Bounds on BeLiHe⁷⁺ (line, R = 1.5 bohr) carried over from other molecules

Two electrons move in the continuum around fixed nuclei: Be, Li and He lie on a line in that order, with spacing R, where R = 1.5. In atomic units Ĥ = h₁ + h₂ + 1/r₁₂, with h = −∇²/2 − 4/r_Be − 3/r_Li − 2/r_He. Energies omit the nuclear repulsion, 6/1.5 + 12/1.5 + 8/3 ≈ 14.667. The point group is C∞v, of whose rotations about the z axis only multiples of 45° are used to sort the states. How well do certified results for other charges and sizes bound the energy E of its lowest singlet and triplet, with no new integral?

Bounds are rounded outwards (lower ones down, upper ones up), with L/κ and its weighted sum rounded down and the cost of missing charge up. Percentages come from the printed numbers.

Let another molecule have the certified lower bound L, and fit on some of these centres when enlarged κ times. Scaling gives κT − ΣZ/r + 1/r₁₂ ≥ L/κ with its charges Z, where T is the kinetic energy. From a library of solved molecules of comparable charge and size, a linear program picks some, with weights w that use no more repulsion than Ĥ has (Σw ≤ 1), and leave a share t = 1 − Σwκ ≥ 0 of T. If charges totalling z are missing once w is rounded down, they and tT are bounded like a hydrogenic atom, which costs z²/t for singlets and 5z²/(8t) for triplets. Then E is at least Σ wL/κ less that cost. Each row names a molecule, its charges and the centres that it is put on, and κ is the first two centres' distance here over that in the molecule (rounded up if irrational).

singlets of diatomics | L | κ | Z at Be | Z at Li | Z at He | L/κ | w
Li₂⁴⁺ (3, 3) on Be, Li | −10.670 | 1.5/3 = 0.5 | 3 | 3 | 0 | −21.340 | 0.285
C₂¹⁰⁺ (6, 6) on Be, Li | −44.857 | 1.5/1.25 = 1.2 | 6 | 6 | 0 | −37.381 | 0.273
C₂¹⁰⁺ (6, 6) on Li, He | −44.857 | 1.5/1.25 = 1.2 | 0 | 6 | 6 | −37.381 | 0.083
N₂¹²⁺ (7, 7) on Be, He | −57.682 | 3/1.5 = 2 | 7 | 0 | 7 | −28.841 | 0.214
weighted sum |  | 0.9977 | 3.991 | 2.991 | 1.996 | −25.5616 | 0.855

With z = 0.009 + 0.009 + 0.004 and t = 0.0023, E ≥ −25.5616 − 0.2105 = −25.7721.

singlets of up to three centres | L | κ | Z at Be | Z at Li | Z at He | L/κ | w
LiHe₂⁵⁺ (3, 2, 2) on Be, Li, He | −10.387 | 1.5/2 = 0.75 | 3 | 2 | 2 | −13.850 | 0.584
BeHe₂⁶⁺ (4, 2, 2) on Be, Li, He | −17.703 | 1.5/1.5 = 1 | 4 | 2 | 2 | −17.703 | 0.025
Be₂Li⁹⁺ (4, 3, 4) on Be, Li, He | −23.817 | 1.5/1.25 = 1.2 | 4 | 3 | 4 | −19.848 | 0.194
NC¹¹⁺ (7, 6) on Be, Li | −56.939 | 1.5/1 = 1.5 | 7 | 6 | 0 | −37.960 | 0.168
N₂¹²⁺ (7, 7) on Be, Li | −65.942 | 1.5/0.8 = 1.875 | 7 | 7 | 0 | −35.170 | 0.025
weighted sum |  | 0.994675 | 3.979 | 2.983 | 1.994 | −19.6381 | 0.996

With z = 0.021 + 0.017 + 0.006 and t = 0.005325, E ≥ −19.6381 − 0.3636 = −20.0017. From above, the library's best singlet trial function for this shape, that of BeLiH⁶⁺ (4, 3, 1) on Be, Li, He, with κ = 1, has T ≤ 13.048, 1/r₁₂ ≤ 2.009 and Σ1/r ≥ 7.006 at Be, 1.594 at Li and 0.705 at He, so E ≤ 13.048 + (2.009 − 4·7.006 − 3·1.594 − 2·0.705) ≤ −19.159.

triplets of diatomics | L | κ | Z at Be | Z at Li | Z at He | L/κ | w
Li₂⁴⁺ (3, 3) on Be, Li | −10.670 | 1.5/3 = 0.5 | 3 | 3 | 0 | −21.340 | 0.285
C₂¹⁰⁺ (6, 6) on Be, Li | −44.837 | 1.5/1.25 = 1.2 | 6 | 6 | 0 | −37.365 | 0.273
C₂¹⁰⁺ (6, 6) on Li, He | −44.837 | 1.5/1.25 = 1.2 | 0 | 6 | 6 | −37.365 | 0.083
N₂¹²⁺ (7, 7) on Be, He | −57.681 | 3/1.5 = 2 | 7 | 0 | 7 | −28.841 | 0.214
weighted sum |  | 0.9977 | 3.991 | 2.991 | 1.996 | −25.5559 | 0.855

With z = 0.009 + 0.009 + 0.004 and t = 0.0023, E ≥ −25.5559 − 0.1316 = −25.6875.

triplets of up to three centres | L | κ | Z at Be | Z at Li | Z at He | L/κ | w
LiHe₂⁵⁺ (3, 2, 2) on Be, Li, He | −10.024 | 1.5/2 = 0.75 | 3 | 2 | 2 | −13.366 | 1/3
BeLiH⁶⁺ (4, 3, 1) on Be, Li, He | −17.496 | 1.5/1.5 = 1 | 4 | 3 | 1 | −17.496 | 1/3
BLiH⁷⁺ (5, 3, 1) on Be, Li, He | −22.701 | 1.5/1.5 = 1 | 5 | 3 | 1 | −22.701 | 1/6
B₃¹³⁺ (5, 5, 5) on Be, Li, He | −41.816 | 1.5/1 = 1.5 | 5 | 5 | 5 | −27.878 | 1/6
weighted sum |  | 1 | 4 | 3 | 2 | −18.7172 | 1

No charge is missing, so E ≥ −18.7172. From above, the library's best triplet trial function for this shape, that of BeLiH⁶⁺ (4, 3, 1) on Be, Li, He, with κ = 1, has T ≤ 12.682, 1/r₁₂ ≤ 0.686 and Σ1/r ≥ 4.697 at Be, 3.693 at Li and 0.990 at He, so E ≤ 12.682 + (0.686 − 4·4.697 − 3·3.693 − 2·0.990) ≤ −18.479.

Solving this system directly shows the losses. In brackets is each bound's distance from the direct upper bound, relative to the ionization energy (the ion's ground energy, from a separate trial function, less this level's upper bound: −10.698 + 19.173 = 8.475 for ¹Σ⁺, −10.698 + 18.493 = 7.795 for ³Σ⁺):

spin | direct enclosure | direct, without electron repulsion | carried lower bounds | carried upper bound
singlet | [−19.173782, −19.173593] | −21.460 (27%) | −25.7721 (78%), −20.0017 (9.8%) | −19.159 (0.17%)
triplet | [−18.4939921, −18.4939531] | −19.222 (9.3%) | −25.6875 (92%), −18.7172 (2.9%) | −18.479 (0.19%)

The carried bounds alone put the triplet at least 0.4418 above the singlet.